Band bottom of a face-centred cubic array of antidots with space group Fm3̄m

A particle in the infinite continuum has H = −∇²/(4π²) + V. The cell is spanned by perpendicular vectors of length 1, with extra translations (0, 1/2, 1/2), (1/2, 0, 1/2) and (1/2, 1/2, 0). With centres in fractional coordinates, V = 0.3 in a ball of radius 0.29 centred at (0, 0, 1/2); and V = 0 elsewhere. Bound its least energy E₀.

Bounds are rounded outwards (lower ones down, upper ones up), and each term in a sum's upper bound is rounded up. Percentage widths come from the printed numbers.

The balls fill f = 4×(4π/3)×0.29³ ≈ 0.40864 of the cell. So ⟨V⟩ ≈ 0.122592, its variance is σ² ≈ 0.02175, and 0 ≤ E₀ ≤ 0.12260. Wave vectors are listed in the reciprocal basis, so exp(2πi G·r) is periodic for integers G = (h, j, l) that are all even or all odd, and |G|² = h² + j² + l². The ground state is periodic, and every wave but the constant has kinetic energy t = |G|² ≥ 3. Temple's bound is ⟨V⟩ − σ²/(3 − ⟨V⟩) ≥ 0.11503. Capping all those t at 3 lowers H to 3 + V minus 3 times the projector on the constant. So E is a lower bound if 3 + V − E is positive, with harmonic mean at least 3. At E = 0.11548 that mean is 1/(0.40864/3.18452 + 0.59136/2.88452) ≈ 3.000009.

The Fourier coefficients are V(G) = V f F S, where F = 3(sin x − x cos x)/x³ at x = 2π|G| × radius, and S is the mean of exp(−2πi G·r) over the centres. Let w sum |V(G)|² over a set of equivalent G, so that by Parseval the w total σ². Off the constant, H ≥ t, so by the Schur complement any E below 3 with Σ w/(t − E) ≤ ⟨V⟩ − E is a lower bound. Try E = 0.1176, with F and w calculated from unrounded values:

G | count | t | x | F | S | w | w/(t − 0.1176) ≤
(1, 1, 1) | 8 | 3 | 3.16 | 0.300 | −1 | 0.010805 | 0.003749
(2, 0, 0) | 6 | 4 | 3.64 | 0.168 | 1 | 0.002548 | 0.000657
(2, 2, 0) | 12 | 8 | 5.15 | −0.068 | 1 | 0.000835 | 0.000106
(3, 1, 1) | 24 | 11 | 6.04 | −0.083 | −1 | 0.002486 | 0.000229
(2, 2, 2) | 8 | 12 | 6.31 | −0.075 | 1 | 0.000675 | 0.000057
(4, 0, 0) | 6 | 16 | 7.29 | −0.024 | 1 | 5.07×10⁻⁵ | 0.000004
(3, 3, 1) | 24 | 19 | 7.94 | 0.010 | −1 | 3.73×10⁻⁵ | 0.000002
(4, 2, 0) | 24 | 20 | 8.15 | 0.018 | 1 | 0.000123 | 0.000007

The remaining 0.00419, or 19% of σ², has t ≥ 24 and adds at most 0.000176. The total, 0.004987, is under ⟨V⟩ − E ≥ 0.004992, so E₀ ≥ 0.1176, which beats 0.11548.

Now keep all waves below t = Λ, and write [g] for a function's matrix in them. Schur's bound subtracts ([V²] − [V]²)/(Λ − E) from [V]. Capping the kinetic energy at Λ replaces [V] by [1/(Λ + V − E)]⁻¹ − Λ + E, since a positive g is at least [1/g]⁻¹. Either way, E is a lower bound if t plus that matrix has no eigenvalue below E.

waves | Λ | Ritz (upper) | Schur | capped | width/(⟨V⟩ − E₀) | time
1 | 3 | 0.1226 | 0.1150 | 0.1154 | 156% | 4 ms
15 | 8 | 0.1185 | 0.1173 | 0.1173 | 26% | 5 ms
59 | 16 | 0.11807 | 0.11778 | 0.11778 | 6.3% | 9 ms
169 | 32 | 0.11802 | 0.11791 | 0.11791 | 2.4% | 41 ms
411 | 56 | 0.117997 | 0.117950 | 0.117950 | 1.0% | 0.2 s
965 | 99 | 0.117990 | 0.117968 | 0.117968 | 0.48% | 2.3 s

So 0.117968 ≤ E₀ ≤ 0.117990. From 169 waves on, the width falls about as Λ^−1.4. The Ritz state has kinetic energy 0.0045, and 38% of its weight in the balls, which fill 41%.

Second-order perturbation theory has Σw/t ≈ 0.003602 + 0.000637 + 0.000104 + 0.000226 + 0.000056 + 0.000003 + 0.000002 + 0.000006, plus at most 0.000175. Its energy, in [0.11778, 0.11796], is provably too low.

At other strengths:

V scaled by | ⟨V⟩ | capped, one wave | E₀ from 411 waves
−1 | −0.12259 | −0.12996 | [−0.127414, −0.127367]
0.25 | 0.03065 | 0.03019 | [0.030353, 0.030357]
1 | 0.12259 | 0.11548 | [0.117950, 0.117997]
4 | 0.49037 | 0.38568 | [0.42100, 0.42172]